The best order of 7 unequal parallel dipoles in a linear harmonic trap

7 classical particles move on the x axis: 4 of kind A (moment q = 1, trap energy 0.5x²), 2 of kind B (moment q = 2, trap energy x²) and 1 of kind C (moment q = 9, trap energy 4.5x²). A pair at distance r adds qq′/r³. Find the order in the ground state, and enclose its energy E₀.

Bounds, including the cost of other orders, are rounded outwards (lower ones down, upper ones up), and the closest rival's energy down and its slack up. Percentages come from the printed bounds.

Clusters first. Write each trap energy as kx²/2. The k total 17, so Lagrange's identity bounds the trap energy below by Σ_pairs kk′r²/34, and each pair can be minimized alone.
pair | number | energy | best r | minimum
AA | 6 | (1/34)r² + 1/r³ | 2.195 | 0.2363
AB | 8 | (1/17)r² + 2/r³ | 2.195 | 0.4725
AC | 4 | (9/34)r² + 9/r³ | 2.195 | 2.1264
BB | 1 | (2/17)r² + 4/r³ | 2.195 | 0.9451
BC | 2 | (9/17)r² + 18/r³ | 2.195 | 4.2528
So E₀ ≥ 23.15. The sum of a triple's three such pair energies has the minimum (certified as below) AAA 0.936 (×4), ABA 1.450 (×12), ACA 4.810 (×6), ABB 2.384 (×4), ACB 7.476 (×8), BCB 10.664 (×1). Each pair lies in 5 triples, and dividing the total by 5 gives E₀ ≥ 26.00. The 35 clusters of 4, divided by 10, give 30.64. The 21 clusters of 5, divided by 10, give 34.08.

In a fixed order each pair energy is convex in x′ − x, so it lies above its tangent at trial positions, a constant force 3qq′/r⁴. The particles then decouple. With G the net force on one from the others, minimizing kx²/2 − Gx gives E ≥ E_trial − Σ (kx − G)²/(2k) for that whole order. Take AABCBAA at −3.62, −2.63, −1.59, 0, 1.59, 2.63, 3.62. For each later particle, a row gives the distance, the pair energy and the force on that particle.
A₁ | 0.99, 1.03061, 3.123 | 2.03, 0.23908, 0.353 | 3.62, 0.18972, 0.157 | 5.21, 0.01414, 0.008 | 6.25, 0.0041, 0.002 | 7.24, 0.00264, 0.001
A₂ | 1.04, 1.77799, 5.129 | 2.63, 0.49474, 0.564 | 4.22, 0.02661, 0.019 | 5.26, 0.00687, 0.004 | 6.25, 0.0041, 0.002
B₃ | 1.59, 4.47797, 8.449 | 3.18, 0.12439, 0.117 | 4.22, 0.02661, 0.019 | 5.21, 0.01414, 0.008
C₄ | 1.59, 4.47797, 8.449 | 2.63, 0.49474, 0.564 | 3.62, 0.18972, 0.157
B₅ | 1.04, 1.77799, 5.129 | 2.03, 0.23908, 0.353
A₆ | 0.99, 1.03061, 3.123
particle | G | kx | slack
A₁ | −3.644 | −3.62 | 0.00029
A₂ | −2.595 | −2.63 | 0.00061
B₃ | −3.111 | −3.18 | 0.0012
C₄ | 0 | 0 | 0
B₅ | 3.111 | 3.18 | 0.0012
A₆ | 2.595 | 2.63 | 0.00061
A₇ | 3.644 | 3.62 | 0.00029
The rows' pair energies sum to 1.48029 + 2.31031 + 4.64311 + 5.16243 + 2.01707 + 1.03061, and the trap adds 25.07750. The minimum for AABCBAA is therefore in [41.7171, 41.7214].

trial for AABCBAA | lower | upper | gap/E₀
equal spacing 1.2 from −3.6, matched to the equilibrium | −175 | 49 | 537%
equilibrium rounded to 0.1 | 40.0 | 41.8 | 4.3%
equilibrium rounded to 0.01 | 41.7171 | 41.7214 | 0.010%
equilibrium rounded to 0.001 | 41.721004 | 41.721031 | 6.5×10⁻⁵%
Measured from the final upper bound, the cluster bounds leave 45%, 38%, 27% and 18%.

The closest rival, AABCABA, taken at −3.63, −2.64, −1.6, −0.01, 1.36, 2.36, 3.53, has the unbalanced forces −0.014, 0.047, 0.098, −0.287, 0.264, −0.147, −0.009, so it can't go below its energy less its slack, 42.182 − 0.049 = 42.133. Certifying all 54 orders (up to reflection) at their equilibria, in interval arithmetic, took 0.07 s. The table has the lowest 14 and the highest two.
rank | order | spacings | E, at least
1 | AABCBAA | 0.99, 1.04, 1.59, 1.59, 1.04, 0.99 | 41.721029
2 | AABCABA | 0.99, 1.04, 1.58, 1.38, 0.99, 1.17 | 42.181
3 | AAACBBA | 0.99, 0.89, 1.42, 1.55, 1.15, 1.17 | 42.324
4 | ABACABA | 1.17, 0.99, 1.37, 1.37, 0.99, 1.17 | 42.645
5 | AAABCBA | 0.97, 0.86, 0.96, 1.53, 1.67, 1.20 | 42.93
6 | AABACBA | 0.98, 1.01, 0.94, 1.33, 1.67, 1.20 | 43.05
7 | AABBCAA | 0.97, 1.01, 1.09, 1.51, 1.54, 1.03 | 43.35
8 | AABCAAB | 0.99, 1.04, 1.58, 1.36, 0.83, 1.03 | 43.49
9 | AAACBAB | 0.99, 0.89, 1.42, 1.53, 0.97, 1.03 | 43.57
10 | AAAACBB | 0.97, 0.85, 0.82, 1.34, 1.60, 1.24 | 43.79
11 | AAABCAB | 0.97, 0.86, 0.95, 1.52, 1.45, 1.08 | 43.83
12 | AAACABB | 0.99, 0.89, 1.42, 1.33, 0.95, 1.21 | 43.84
13 | AABACAB | 0.97, 1.01, 0.94, 1.32, 1.44, 1.08 | 43.95
14 | ABACAAB | 1.17, 0.99, 1.37, 1.35, 0.83, 1.03 | 43.96
53 | BABAAAC | 0.99, 0.91, 0.85, 0.71, 0.72, 1.23 | 57.00
54 | BBAAAAC | 1.15, 0.87, 0.72, 0.70, 0.71, 1.22 | 58.06
The first equilibrium's energy is at most 41.721030. So 41.721029 ≤ E₀ ≤ 41.721030, and the ground state is AABCBAA. Any inequivalent order costs at least 0.45 more, about 1.1% of E₀.